Building the Kantorovich potential of five electrons on 10 sites of a triangular lattice

A finite lattice model has five electrons, at most one per site. Along two unit vectors at 60°, the sites are A (1,0), B (2,0), C (3,0), D (0,1), E (1,1), F (2,1), G (3,1), H (0,2), J (1,2), K (2,2):

   A B C
  D E F G
   H J K

The Coulomb pair energy 100/r is rounded to w = 100, 58, 50, 38, 33 at squared distances r² = 1, 3, 4, 7, 9. The mean occupations are ρ = A 0.35, B 0.55, C 0.5, D 0.3, E 0.5, F 0.95, G 0.5, H 0.35, J 0.5, K 0.5. A plan is a mixture of configurations (lists of occupied sites) with these means, and V is the least mean repulsion of any plan. No quantum state with these occupations has less.

The pair energies are
    B   C   D   E   F   G   H   J   K
A 100  50 100 100  58  38  58  50  38
B     100  58 100 100  58  50  58  50
C          38  58 100 100  38  50  58
D             100  50  33 100  58  38
E                 100  50 100 100  58
F                     100  58 100 100
G                          38  58 100
H                             100  50
J                                 100

Given any potential u on the sites, call a configuration's repulsion minus its sum of u its net energy. If c is the lowest of the 252 net energies, averaging gives V ≥ c + Σ u_i ρ_i. Start from the Hartree potential Σ_{j≠i} w_ij ρ_j, rounded: u = A 298, B 348, C 325, D 283, E 383, F 361, G 317, H 296, J 351, K 323. The lowest is BCDJK, with c = 608 − 348 − 325 − 283 − 351 − 323 = −1022, so V ≥ −1022 + 1676.65 = 654.65.

If every lowest configuration has at most k electrons in a set S, but ρ(S) > k, raising u on S by δ gains δ(ρ(S) − k), until a fuller configuration ties. Each step scans many sets for an S with a large gain. It lists the configurations that are lowest, then one that ties with them soonest and its present net energy. A site written twice counts double, and is raised by 2δ.
1. S = F has ρ = 0.95 but gets none from BCDJK. ACFHK has 1 there, at 608 − 298 − 325 − 361 − 296 − 323 = −995, so δ = 27. Now u = (298, 348, 325, 283, 383, 388, 317, 296, 351, 323), c = −1022, V ≥ 680.3.
2. S = EF has ρ = 1.45 but gets at most 1 from ACFHK, BCDJK. CDEFK has 2 there, at 700 − 325 − 283 − 383 − 388 − 323 = −1002, so δ = 20. Now u = (298, 348, 325, 283, 403, 408, 317, 296, 351, 323), c = −1042, V ≥ 689.3.
3. S = BEFHJ has ρ = 2.85 but gets 2 from ACFHK, CDEFK. CEFHK has 3 there, at 720 − 325 − 403 − 408 − 296 − 323 = −1035, so δ = 7. Now u = (298, 355, 325, 283, 410, 415, 317, 303, 358, 323), c = −1056, V ≥ 695.25.
4. S = ABEFHJ has ρ = 3.2 but gets at most 3 from ACFHK, CDEFK, CEFHK. BEFGH has 4 there, at 754 − 355 − 410 − 415 − 317 − 303 = −1046, so δ = 10. Now u = (308, 365, 325, 283, 420, 425, 317, 313, 368, 323), c = −1086, V ≥ 697.25.
5. S = ABEJK has ρ = 2.4 but gets 2 from ACFHK, BEFGH, CEFHK. ACEGJ has 3 there, at 654 − 308 − 325 − 420 − 317 − 368 = −1084, so δ = 2. Now u = (310, 367, 325, 283, 422, 425, 317, 313, 370, 325), c = −1090, V ≥ 698.05.
6. S = BCFJ has ρ = 2.5 but gets at most 2 from ACEGJ, ACEJK, ACFHK, AEFGJ, BCEHK, BEFGH, BEGHK, CEFHK. BDFGJ has 3 there, at 673 − 367 − 283 − 425 − 317 − 370 = −1089, so δ = 1. Now u = (310, 368, 326, 283, 422, 426, 317, 313, 371, 325), c = −1092, V ≥ 698.55.
7. S = ABCDEF has ρ = 3.15 but gets 3 from ACEGJ, ACEJK, ACFHK, AEFGJ, BCEHK, BDFGJ, BEFGH, CEFHK. ACEFJ has 4 there, at 766 − 310 − 326 − 422 − 426 − 371 = −1089, so δ = 3. Now u = (313, 371, 329, 286, 425, 429, 317, 313, 371, 325), c = −1101, V ≥ 699.
8. S = ABBCCEFFGGHJJKK has ρ = 8.2 but gets 8 from ACEFJ, ACEFK, ACEGJ, ACEJK, ACFHK, AEFGJ, BCEHK, BDFGJ, BEFGH, CEFHK. BCEJK has 9 there, at 732 − 371 − 329 − 425 − 371 − 325 = −1089, so δ = 12. Now u = (325, 395, 353, 286, 437, 453, 341, 325, 395, 349), c = −1197, V ≥ 701.4.

The lowest configurations can now be mixed into ρ, and such a plan attains the bound:
probability | configuration | repulsion | sum of u
0.3 | BDFGJ | 58 + 100 + 58 + 58 + 50 + 33 + 58 + 100 + 100 + 58 = 673 | 1870
0.2 | ACFHK | 50 + 58 + 58 + 38 + 100 + 38 + 58 + 58 + 100 + 50 = 608 | 1805
0.2 | BEFGJ | 100 + 100 + 58 + 58 + 100 + 50 + 100 + 100 + 100 + 58 = 824 | 2021
0.15 | ACEFK | 50 + 100 + 58 + 38 + 58 + 100 + 58 + 100 + 58 + 100 = 720 | 1917
0.1 | CEFHK | 58 + 100 + 38 + 58 + 100 + 100 + 58 + 58 + 100 + 50 = 720 | 1917
0.05 | BCEHK | 100 + 100 + 50 + 50 + 58 + 38 + 58 + 100 + 58 + 50 = 662 | 1859
Hence V = 0.3·673 + 0.2·608 + 0.2·824 + 0.15·720 + 0.1·720 + 0.05·662 = 701.4, which is 136.77 below the mean field, Σ_{i<j} w_ij ρ_i ρ_j = 838.17. Relative to that 136.77, the gap was 34% initially, 8.8% after step 2, 3.0% after step 4, 2.1% after step 6 and 1.8% after step 7.